A lower bound worked in full for triplet stannylene (SnH₂) with Sn–H1 at 3.4 Å, (4e, 4o)

The model geometry, chosen for the triplet, is C2v, with these bond lengths in Å: each Sn–H 1.72. Angle: H1–Sn–H2 119°. From there Sn–H1 is set to 3.4 Å, the pieces moving rigidly. H is the Coulomb Hamiltonian of 4 electrons in the 4 natural orbitals of a ³A″ CASSCF/def2-SVP (core potential on Sn) solution, with 10 inner orbitals (7 a′, 3 a″) kept full.

Orbitals (Cs labels; main atomic weights):
1 (a′): on Sn; Sn 5s 76%, Sn 5p 20%
2 (a′): H1 1s
3 (a″): Sn 5pπ
4 (a′): Sn 5p

With E_pq = Σ_σ a†_pσ a_qσ, and leaving out the constant energy of the nuclei and inner orbitals, H = Σ h_pq E_pq + ½ Σ (pq|rs)(E_pq E_rs − δ_qr E_ps). The integrals below, rounded to whole millihartrees (mEh), define this finite model, whose lower bounds say nothing about the continuum. Those not related to them by permutation symmetry are zero.
h₁₁ = −1253, h₂₂ = −989, h₃₃ = −952, h₄₄ = −991, h₁₂ = 2, h₁₄ = 38, h₂₄ = −25
(11|11) = 375, (22|22) = 617, (33|33) = 304, (44|44) = 385, (11|22) = 170, (11|33) = 302, (11|44) = 363, (22|33) = 148, (22|44) = 177, (33|44) = 293
(12|12) = 5, (13|13) = 54, (14|14) = 88, (23|23) = 1, (24|24) = 6, (34|34) = 18
(11|12) = 16, (11|14) = −4, (11|24) = 13, (12|14) = 9, (12|22) = −33, (12|24) = 4, (12|33) = 13, (12|44) = 14, (13|23) = 5, (13|34) = 1, (14|22) = −32, (14|24) = 6, (14|33) = −1, (14|44) = −4, (22|24) = −41, (23|34) = 1, (24|33) = 10, (24|44) = 14

Enclose its lowest triplet energy E by a trial state and a certificate short enough to check.

Energy bounds are rounded outwards (lower ones down, upper ones up), and floors on eigenvalues and the certificate's constant are rounded down. Gaps come from the printed energies.

The determinant Φ with occupations |2110⟩ and parallel open spins has E₀ = 2h₁₁ + h₂₂ + h₃₃ + (11|11) + 2(11|22) + 2(11|33) + (22|33) − (12|12) − (13|13) − (23|23) = −3040. These orthogonal functions have its spin:
E₄₁²Φ/2, with coupling to Φ (14|14) = 88, lies −2h₁₁ + 2h₄₄ − (11|11) + (44|44) − 2(11|22) − 2(11|33) + 2(22|44) + 2(33|44) + (12|12) + (13|13) − (24|24) − (34|34) = 565 above it
E₂₁E₄₁Φ, with coupling to Φ (12|14) = 9, lies −2h₁₁ + h₂₂ + h₄₄ − (11|11) + (22|22) − 2(11|22) − 2(11|33) + (22|33) + 2(22|44) + (33|44) + (12|12) + (13|13) − (24|24) − (34|34) = 654 above it
On Φ and these, H − E₀ has the lower triangle [0; 88, 565; 9, −42, 654]. The coefficients 1, −0.15, −0.02 give E ≤ −3040 − 14.0379/1.0229 ≤ −3053.72. Full CI, which is numerically exact, gives E ≤ −3054.078, so the correlation energy E₀ − E is 14.078 mEh.

On 4 electrons, H is a sum over pairs of K = (h + h′)/3 + v, where h and h′ act on the pair's two electrons and v is their repulsion. A triplet has on average 2 singlet and 4 triplet pairs. Each costs at least K's lowest eigenvalue for its spin (the D condition). The normalized pair 11 has 2×(−1253)/3 + 375 = −460.3, and 12 has (−1253 − 989)/3 + 170 ± 5. Here are K's blocks, as rounded lower triangles, each with a floor on its eigenvalues that was proved by exact elimination.
Singlet 11, 12, 14, 22, 24, 33, 44: [−460.3; 23.6, −572.3; 12.3, 13.7, −297.0; 5.0, −45.7, 5.7, −42.3; 12.7, −15.3, 20.7, −69.8, −477.0; 54.0, 7.1, 1.4, 1.0, 1.4, −330.7; 88.0, 8.5, 12.3, 6.0, 8.0, 18.0, −275.7] ≥ −587.6
Singlet 13, 23, 34: [−379.0; 18.7, −498.0; 12.7, 2.7, −336.7] ≥ −500.9
Triplet 12, 14, 24: [−582.3; −4.3, −473.0; 23.3, 8.7, −489.0] ≥ −588.2
Triplet 13, 23, 34: [−487.0; 8.7, −500.0; −10.7, −0.7, −372.7] ≥ −504.5
So E ≥ −2×587.6 − 4×588.2 = −3528.0, a gap of 3366% of the correlation energy.

Holes give the Q condition. The full shell has the Fock elements F₁₁ = −1253 + 375 + 2×170 − 5 + 2×302 − 54 + 2×363 − 88 = 645, F₂₂ = −989 + 617 + 2×170 − 5 + 2×148 − 1 + 2×177 − 6 = 606, F₃₃ = −952 + 304 + 2×302 − 54 + 2×148 − 1 + 2×293 − 18 = 765, F₄₄ = −991 + 385 + 2×363 − 88 + 2×177 − 6 + 2×293 − 18 = 948, F₁₂ = 28, F₁₄ = −41 and F₂₄ = −16, and the energy tr(h + F) = −1221. Its 4 holes have −F for h and the same repulsion, and form 2 singlet and 4 triplet pairs.
Singlet 11, 12, 14, 22, 24, 33, 44: [−55.0; 9.4, −242.0; 13.7, 27.3, −80.0; 5.0, −59.9, 5.7, 213.0; 12.7, −14.3, 10.7, −50.4, −335.0; 54.0, 7.1, 1.4, 1.0, 1.4, −206.0; 88.0, 8.5, 13.7, 6.0, 27.3, 18.0, −247.0] ≥ −352.7
Singlet 13, 23, 34: [−114.0; 8.7, −308.0; 13.7, 16.3, −260.0] ≥ −313.2
Triplet 12, 14, 24: [−252.0; 9.3, −256.0; 22.3, −1.3, −347.0] ≥ −352.2
Triplet 13, 23, 34: [−222.0; −1.3, −310.0; −11.7, −14.3, −296.0] ≥ −319.6
So E ≥ −1221 − 2×352.7 − 4×352.2 = −3335.2, a gap of 1997%.

Subtracting squares first does better. Let γ_pq = ⟨E_pq⟩ and Γ_pq,rs = Σ_στ ⟨a†_pσ a†_qτ a_sτ a_rσ⟩ = Γ_qp,sr = Γ_rs,pq in a real state, so that ⟨H⟩ = Σ h_pq γ_pq + ½ Σ (pr|qs) Γ_pq,rs. ‖B‖² is ⟨B†B⟩ summed over any spin components, P†_pq = a†_p↑a†_q↓ + a†_q↑a†_p↓ (one term if p = q), and σ_pq = a†_p σ a_q with Pauli's matrices.
s₁ = ‖P†₂₂ − 0.13P†₁₂ − 0.01P†₂₄‖² = 1.034 − 0.0169γ₁₁ − 1.017γ₂₂ − 0.0001γ₄₄ + 0.26γ₁₂ − 0.0026γ₁₄ + 0.02γ₂₄ + 0.0169Γ₁₂,₁₂ + 0.0169Γ₁₂,₂₁ + 0.5Γ₂₂,₂₂ + 0.0001Γ₂₄,₂₄ + 0.0001Γ₂₄,₄₂ − 0.26Γ₁₂,₂₂ + 0.0026Γ₁₂,₂₄ + 0.0026Γ₁₂,₄₂ − 0.02Γ₂₂,₂₄
s₂ = ‖P†₁₃ + 0.08P†₂₃‖² = 2.0128 − γ₁₁ − 0.0064γ₂₂ − 1.0064γ₃₃ − 0.16γ₁₂ + Γ₁₃,₁₃ + Γ₁₃,₃₁ + 0.0064Γ₂₃,₂₃ + 0.0064Γ₂₃,₃₂ + 0.16Γ₁₃,₂₃ + 0.16Γ₁₃,₃₂
s₃ = ‖E₁₄ − 0.47E₂₂ + 0.46E₃₃ + 0.2E₄₁‖² = 0.04γ₁₁ + 0.2209γ₂₂ + 0.2116γ₃₃ + γ₄₄ + 1.04Γ₁₄,₄₁ + 0.2209Γ₂₂,₂₂ − 0.4324Γ₂₃,₂₃ + 0.2116Γ₃₃,₃₃ + 0.4Γ₁₁,₄₄ − 1.128Γ₁₂,₄₂ + 1.104Γ₁₃,₄₃
s₄ = ‖P†₁₁ + 0.39P†₃₃ + 0.19P†₄₄‖² = 1.1882 − γ₁₁ − 0.1521γ₃₃ − 0.0361γ₄₄ + 0.5Γ₁₁,₁₁ + 0.07605Γ₃₃,₃₃ + 0.01805Γ₄₄,₄₄ + 0.39Γ₁₁,₃₃ + 0.19Γ₁₁,₄₄ + 0.0741Γ₃₃,₄₄
s₅ = ‖P†₁₂ + 0.12P†₂₄ − 0.07P†₁₁ + 0.05P†₄₄‖² = 2.0362 − 1.0049γ₁₁ − 1.0144γ₂₂ − 0.0169γ₄₄ + 0.14γ₁₂ − 0.24γ₁₄ − 0.012γ₂₄ + 0.00245Γ₁₁,₁₁ + Γ₁₂,₁₂ + Γ₁₂,₂₁ + 0.0144Γ₂₄,₂₄ + 0.0144Γ₂₄,₄₂ + 0.00125Γ₄₄,₄₄ − 0.14Γ₁₁,₁₂ − 0.0168Γ₁₁,₂₄ − 0.0035Γ₁₁,₄₄ + 0.24Γ₁₂,₂₄ + 0.24Γ₁₂,₄₂ + 0.1Γ₁₂,₄₄ + 0.012Γ₂₄,₄₄
s₆ = ‖P†₁₁ + 0.2P†₄₄ + 0.05P†₁₂ + 0.05P†₂₄‖² = 1.05 − 1.0025γ₁₁ − 0.005γ₂₂ − 0.0425γ₄₄ − 0.1γ₁₂ − 0.005γ₁₄ − 0.02γ₂₄ + 0.5Γ₁₁,₁₁ + 0.0025Γ₁₂,₁₂ + 0.0025Γ₁₂,₂₁ + 0.0025Γ₂₄,₂₄ + 0.0025Γ₂₄,₄₂ + 0.02Γ₄₄,₄₄ + 0.1Γ₁₁,₁₂ + 0.1Γ₁₁,₂₄ + 0.2Γ₁₁,₄₄ + 0.005Γ₁₂,₂₄ + 0.005Γ₁₂,₄₂ + 0.02Γ₁₂,₄₄ + 0.02Γ₂₄,₄₄
s₇ = ‖σ₁₁ − 0.16σ₁₄ + 0.04σ₄₁ + 0.02σ₂₂‖² = 3.0048γ₁₁ + 0.0012γ₂₂ + 0.0768γ₄₄ − 0.96γ₁₄ − 3Γ₁₁,₁₁ − 0.04Γ₁₂,₁₂ − 0.08Γ₁₂,₂₁ − 0.0544Γ₁₄,₁₄ − 0.0272Γ₁₄,₄₁ − 0.0012Γ₂₂,₂₂ + 0.72Γ₁₁,₁₄ + 0.0384Γ₁₁,₄₄ + 0.0096Γ₁₂,₂₄ + 0.0048Γ₁₂,₄₂
s₈ = ‖E₂₂ − 0.75E₄₄ − 0.48E₁₁ − 0.17E₂₄‖² = 0.2304γ₁₁ + γ₂₂ + 0.5914γ₄₄ − 0.34γ₂₄ + 0.2304Γ₁₁,₁₁ − 0.96Γ₁₂,₁₂ + 0.72Γ₁₄,₁₄ + Γ₂₂,₂₂ − 1.5Γ₂₄,₂₄ + 0.0289Γ₂₄,₄₂ + 0.5625Γ₄₄,₄₄ + 0.1632Γ₁₂,₁₄ − 0.34Γ₂₂,₂₄ + 0.255Γ₂₄,₄₄
s₉ = ‖E₁₄ + 0.25E₁₂ + 0.2E₄₁ + 0.1E₄₂‖² = 0.04γ₁₁ + 0.0725γ₂₂ + γ₄₄ + 0.04γ₁₂ + 0.5γ₂₄ + 0.0625Γ₁₂,₂₁ + 1.04Γ₁₄,₄₁ + 0.01Γ₂₄,₄₂ + 0.1Γ₁₁,₂₄ + 0.4Γ₁₁,₄₄ + 0.05Γ₁₂,₂₄ + 0.5Γ₁₂,₄₁ + 0.2Γ₁₂,₄₄ + 0.04Γ₁₄,₄₂
s₁₀ = ‖σ₁₄ − 0.19σ₄₁ + 0.17σ₁₁ − 0.07σ₂₂‖² = 0.195γ₁₁ + 0.0147γ₂₂ + 3γ₄₄ + 1.02γ₁₄ − 0.0867Γ₁₁,₁₁ + 0.0238Γ₁₂,₁₂ + 0.0476Γ₁₂,₂₁ − 2.0722Γ₁₄,₁₄ − 1.0361Γ₁₄,₄₁ − 0.0147Γ₂₂,₂₂ − 0.8262Γ₁₁,₁₄ + 1.14Γ₁₁,₄₄ + 0.2268Γ₁₂,₂₄ + 0.1134Γ₁₂,₄₂

In ⟨H⟩ − 290.3s₁ − 63.8s₂ − 30s₃ − 125s₄ − 10s₅ − 172s₆ − 34.2s₇ − 34s₈ − 29s₉ − s₁₀, these coefficients change:
constant: −1.034×290.3 − 2.0128×63.8 − 1.1882×125 − 2.0362×10 − 1.05×172 ≥ −778.08
γ₁₁: −1253 + 0.0169×290.3 + 63.8 − 0.04×30 + 125 + 1.0049×10 + 1.0025×172 − 3.0048×34.2 − 0.2304×34 − 0.04×29 − 0.195×1 ≈ −989.97
γ₂₂: −989 + 1.017×290.3 + 0.0064×63.8 − 0.2209×30 + 1.0144×10 + 0.005×172 − 0.0012×34.2 − 34 − 0.0725×29 − 0.0147×1 ≈ −725.14
γ₃₃: −952 + 1.0064×63.8 − 0.2116×30 + 0.1521×125 ≈ −875.13
γ₄₄: −991 + 0.0001×290.3 − 30 + 0.0361×125 + 0.0169×10 + 0.0425×172 − 0.0768×34.2 − 0.5914×34 − 29 − 3×1 ≈ −1063.71
γ₁₂: 4 − 0.26×290.3 + 0.16×63.8 − 0.14×10 + 0.1×172 − 0.04×29 = −46.63
γ₁₄: 76 + 0.0026×290.3 + 0.24×10 + 0.005×172 + 0.96×34.2 − 1.02×1 ≈ 111.83
γ₂₄: −50 − 0.02×290.3 + 0.012×10 + 0.02×172 + 0.34×34 − 0.5×29 ≈ −55.19
Γ₁₁,₁₁: 187.5 − 0.5×125 − 0.00245×10 − 0.5×172 + 3×34.2 − 0.2304×34 + 0.0867×1 ≈ 133.83
Γ₁₂,₁₂: 170 − 0.0169×290.3 − 10 − 0.0025×172 + 0.04×34.2 + 0.96×34 − 0.0238×1 ≈ 188.65
Γ₁₂,₂₁: 5 − 0.0169×290.3 − 10 − 0.0025×172 + 0.08×34.2 − 0.0625×29 − 0.0476×1 ≈ −9.46
Γ₁₃,₁₃: 302 − 63.8 = 238.2
Γ₁₃,₃₁: 54 − 63.8 = −9.8
Γ₁₄,₁₄: 363 + 0.0544×34.2 − 0.72×34 + 2.0722×1 ≈ 342.45
Γ₁₄,₄₁: 88 − 1.04×30 + 0.0272×34.2 − 1.04×29 + 1.0361×1 ≈ 28.61
Γ₂₂,₂₂: 308.5 − 0.5×290.3 − 0.2209×30 + 0.0012×34.2 − 34 + 0.0147×1 ≈ 122.78
Γ₂₃,₂₃: 148 − 0.0064×63.8 + 0.4324×30 ≈ 160.56
Γ₂₃,₃₂: 1 − 0.0064×63.8 ≈ 0.59
Γ₂₄,₂₄: 177 − 0.0001×290.3 − 0.0144×10 − 0.0025×172 + 1.5×34 ≈ 227.4
Γ₂₄,₄₂: 6 − 0.0001×290.3 − 0.0144×10 − 0.0025×172 − 0.0289×34 − 0.01×29 ≈ 4.12
Γ₃₃,₃₃: 152 − 0.2116×30 − 0.07605×125 ≈ 136.15
Γ₄₄,₄₄: 192.5 − 0.01805×125 − 0.00125×10 − 0.02×172 − 0.5625×34 ≈ 167.67
Γ₁₁,₁₂: 32 + 0.14×10 − 0.1×172 = 16.2
Γ₁₁,₁₄: −8 − 0.72×34.2 + 0.8262×1 ≈ −31.8
Γ₁₁,₂₄: 18 + 0.0168×10 − 0.1×172 − 0.1×29 ≈ −1.93
Γ₁₁,₃₃: 54 − 0.39×125 = 5.25
Γ₁₁,₄₄: 88 − 0.4×30 − 0.19×125 + 0.0035×10 − 0.2×172 − 0.0384×34.2 − 0.4×29 − 1.14×1 ≈ 3.83
Γ₁₂,₁₄: 26 − 0.1632×34 ≈ 20.45
Γ₁₂,₂₂: −66 + 0.26×290.3 ≈ 9.48
Γ₁₂,₂₄: 8 − 0.0026×290.3 − 0.24×10 − 0.005×172 − 0.0096×34.2 − 0.05×29 − 0.2268×1 ≈ 1.98
Γ₁₂,₄₁: 18 − 0.5×29 = 3.5
Γ₁₂,₄₂: −64 − 0.0026×290.3 + 1.128×30 − 0.24×10 − 0.005×172 − 0.0048×34.2 − 0.1134×1 ≈ −34.45
Γ₁₂,₄₄: 12 − 0.1×10 − 0.02×172 − 0.2×29 = 1.76
Γ₁₃,₂₃: 26 − 0.16×63.8 ≈ 15.79
Γ₁₃,₃₂: 10 − 0.16×63.8 ≈ −0.21
Γ₁₃,₄₃: −2 − 1.104×30 = −35.12
Γ₁₄,₄₂: 12 − 0.04×29 = 10.84
Γ₂₂,₂₄: −82 + 0.02×290.3 + 0.34×34 ≈ −64.63
Γ₂₄,₄₄: 28 − 0.012×10 − 0.02×172 − 0.255×34 = 15.77
Γ₃₃,₄₄: 18 − 0.0741×125 ≈ 8.74
Sharing each, unrounded, among its equal moments gives new integrals, and a new K.
Singlet 11, 12, 14, 22, 24, 33, 44: [−392.32; 0.46, −392.51; 3.87, 2.78, −313.50; 5.00, −4.29, 5.66, −237.87; −1.37, 2.40, 11.65, −58.71, −364.76; 5.25, 7.07, 1.41, 1.00, 1.41, −311.13; 3.83, 1.24, 20.70, 6.00, −1.86, 8.74, −373.81] ≥ −393.38
Singlet 13, 23, 34: [−393.30; 0.02, −372.27; 2.08, 1.80, −335.28] ≥ −393.38
Triplet 12, 14, 24: [−373.59; −0.72, −370.71; −0.42, 0.81, −373.01] ≥ −373.85
Triplet 13, 23, 34: [−373.70; 0.23, −373.45; −0.08, 0.20, −371.28] ≥ −373.85
So E ≥ −778.08 − 2×393.38 − 4×373.85 = −3060.24, a gap of 44%, and with the short trial state −3060.24 ≤ E ≤ −3053.72.

What each square buys, with the weights optimized afresh each time:
square | E ≥ with those up to it | E ≥ with all but it
s₁ | −3264 | −3234.1
s₂ | −3231.1 | −3116.1
s₃ | −3199.3 | −3106.8
s₄ | −3174.1 | −3086.3
s₅ | −3137.5 | −3068.1
s₆ | −3127.9 | −3106.2
s₇ | −3106.5 | −3104.8
s₈ | −3094.2 | −3106.5
s₉ | −3060.2 | −3094.2
s₁₀ | −3060.0 | −3060.2

A semidefinite program over all squares of aa, a†a† and a†a (DQG) certifies −3056.31 (a gap of 16%, in 0.03 s). Adding T1 and T2′, the sums of two squares of cubic operators whose three-electron terms cancel, gives −3054.082 (a gap of 0.028%, in 0.1 s).